Relaxation rate of a facilitated spin chain with a softened constraint

In equilibrium the sites of an infinite chain independently hold 0 or 1, with probabilities 1/4 and 3/4. Site i is redrawn at rate 1 if at least one of the sets {i − 1, i + 2}, {i − 1, i + 3} and {i + 1, i + 2, i + 3} holds only 1's, and at rate 1/20 otherwise. Bound the generator's gap Δ.

All bounds are rounded outwards (lower ones down, upper ones up). The percentage width comes from the printed bounds, as does the percentage after “at least”, which is rounded down.

Minus the generator is H = Σhᵢ, where hᵢ = g(1 − average over site i), and the rate g depends on the context, which is written with a dot for that site. Comparison with independent sites gives Δ ≥ 1/20.

On 2 free sites (in parentheses) between fixed ones, the slowest blocks of H are
0(00,01,10,11)000 (and 2 more with this spectrum): [[6,−3,−3,0], [−1,4,0,−3], [−1,0,4,−3], [0,−1,−1,2]]/80, eigenvalues 0, 1/20 (×2), 1/10
0(00,01,10,11)001 (and 4 more with this spectrum): [[6,−3,−3,0], [−1,4,0,−3], [−1,0,61,−60], [0,−1,−20,21]]/80, characteristic polynomial x(20x − 1)(1600x² − 1760x + 141), eigenvalues 0, 1/20, (22 − 7√7)/40, (22 + 7√7)/40
0(00,01,10,11)110: [[6,−3,−3,0], [−1,61,0,−60], [−1,0,61,−60], [0,−20,−20,40]]/80, characteristic polynomial x(80x − 61)(80x² − 107x + 8), eigenvalues 0, 0.0795, 61/80, 1.26
0(00,01,10,11)111 (and 4 more with this spectrum): [[63,−60,−3,0], [−20,80,0,−60], [−1,0,61,−60], [0,−20,−20,40]]/80, characteristic polynomial x(x − 1)(80x² − 164x + 65), eigenvalues 0, (41 − √381)/40, 1, (41 + √381)/40
1(00,01,10,11)100: [[63,−3,−60,0], [−1,61,0,−60], [−20,0,23,−3], [0,−20,−1,21]]/80, eigenvalues 0, 1/20, 1, 21/20

On 3 free sites, the slowest blocks of H are
0(000,001,010,011,100,101,110,111)000: [[9,−3,−3,0,−3,0,0,0], [−1,7,0,−3,0,−3,0,0], [−1,0,7,−3,0,0,−3,0], [0,−1,−1,5,0,0,0,−3], [−1,0,0,0,7,−3,−3,0], [0,−1,0,0,−1,5,0,−3], [0,0,−1,0,−1,0,5,−3], [0,0,0,−1,0,−1,−1,3]]/80, eigenvalues 0, 1/20 (×3), 1/10 (×3), 3/20
0(000,001,010,011,100,101,110,111)001 (and 1 more with this spectrum): [[9,−3,−3,0,−3,0,0,0], [−1,7,0,−3,0,−3,0,0], [−1,0,64,−60,0,0,−3,0], [0,−1,−20,24,0,0,0,−3], [−1,0,0,0,7,−3,−3,0], [0,−1,0,0,−1,5,0,−3], [0,0,−1,0,−1,0,62,−60], [0,0,0,−1,0,−1,−20,22]]/80, characteristic polynomial x(20x − 1)²(10x − 1)(1600x² − 1760x + 141)(1600x² − 1920x + 233), eigenvalues 0, 1/20 (×2), (22 − 7√7)/40, 1/10, (24 − 7√7)/40, …

Upper bounds. A test function Σₓe^(ikx)uₓ gives Δ ≤ f/S, its Dirichlet form over its variance, per site. Below, [w] is 1 where the string w occurs and 0 elsewhere. For u = [0000] at k = 0, f sums probability × rate × |change|² over one direction of each move that contributes: 000(1→0)000 3/16384 × 1/80 × 16; 000(1→0)001 9/16384 × 1/80 × 9; 000(1→0)01 9/4096 × 1/80 × 4; 000(1→0)10 9/4096 × 1/80 × 1; 000(1→0)110 27/16384 × 1/80 × 1; 000(1→0)111 81/16384 × 1/4 × 1; 100(1→0)000 9/16384 × 1/80 × 9; 100(1→0)001 27/16384 × 1/80 × 4; 100(1→0)01 27/4096 × 1/80 × 1; 10(1→0)000 9/4096 × 1/80 × 4; 10(1→0)001 27/4096 × 1/80 × 1; 1(1→0)000 9/1024 × 1/80 × 1. S is the Fourier sum of the covariances at all distances, and both come from unrounded values. The best few distinct bounds from each length of string, with k the best multiple of π/2 or π/3 for each u:
u | mean | covariance at distance 0, 1, … | k | S | f | Δ ≤
[0] | 1/4 | 3/16 | 0 | 3/16 | 0.1534 | 0.819
[00] | 1/16 | 15/256, 3/256 | 0 | 21/256 | 573/10240 | 191/280
[01] | 3/16 | 39/256, −9/256 | π | 57/256 | 0.182 | 0.818
[000] | 1/64 | 63/4096, 15/4096, 3/4096 | 0 | 99/4096 | 4383/327680 | 487/880
[101] | 9/64 | 495/4096, −81/4096, 27/4096 | π | 711/4096 | 0.14252 | 0.822
[0000] | 1/256 | 255/65536, 63/65536, 15/65536, 3/65536 | 0 | 417/65536 | 0.00202 | 0.318
[00000] | 1/1024 | 0.000976, 0.000243, 0.0000601, 0.0000143, … | 0 | 0.001616 | 0.0005662 | 0.351
[000000] | 1/4096 | 0.000244, 0.0000610, 0.0000152, 3.76×10⁻⁶, … | 0 | 0.000406 | 0.000157 | 0.387
Optimizing u on 2, 3, 7, 9 sites (2, 4, 64, 256 parameters, 0.5 s) gives Δ ≤ 0.661, 0.501, 0.259, 0.255 at k = 0.

Lower bounds. Let εₘ be the least nonzero level of m consecutive terms with the worst fixed boundary. Terms more than 3 apart commute, so their products are ≥ 0, and ‖h‖ ≤ 1. Squaring the block and adding its translates, as Knabe did, then gives Δ ≥ (mεₘ − 3²)/(m − 3), which no length below makes positive. More flexibly, a semidefinite program makes Σᵢⱼhᵢhⱼ/(m − |i − j|) − γΣhᵢ/m + Y⊗1 − 1⊗Y ≥ 0 on the block, where Y acts on the excited states of m − 1 terms, within each class of strings that they connect. Over all translates Y cancels and only distant products are missing, so H² ≥ γH and Δ ≥ γ.
m | largest matrix | εₘ ≥ | that boundary | unknowns in Y | γ | seconds
4 | 16 | 1/20 | 0…000 | 448 | 0.139 | 0.1
5 | 32 | 1/20 | 0…000 | 1920 | 0.166 | 2
6 | 64 | 1/20 | 0…000 | 7936 | 0.204 | 93
7 | 128 | 0.049999 | 0…000 | – | not run | 0.1
8 | 256 | 0.049999 | 0…000 | – | not run | 0.5

What mattered at m = 5. Each version of that inequality is limited by a worst block state (uncertified), whose products at distance 0, 1, … add up to about the best γ, in units of its energy. With Y = 0 it has 62, 6, 8, 23, 1% of its energy on successive terms, whereas Y forces equal shares.
version | % of its energy in the leading contexts | products by distance | γ
Y = 0 | 0·111: 51, 1·110: 17, 1·010: 6, 1·111: 5, the rest: 21 | 0.847, −0.153, −0.192, −0.739, 0.005 | none
no products beyond distance 3 | 0·000: 21, 0·001: 20, 1·000: 16, 0·010: 9, the rest: 34 | 0.105, 0.006, 0.024, 0.009 | 0.144
full | 0·000: 21, 0·001: 20, 1·000: 16, 0·011: 9, the rest: 34 | 0.103, 0.008, 0.023, 0.013, 0.020 | 0.166

So 0.204 ≤ Δ ≤ 0.255, a width of 20% of the upper bound. The level ε₈ ≤ 0.050001, with ≈0, ≈0, ≈0, ≈0, ≈0, ≈0, 50, 50% of its energy on successive terms (averaged over its degenerate states), lies at least 75% below Δ: the ends put it inside the bulk gap.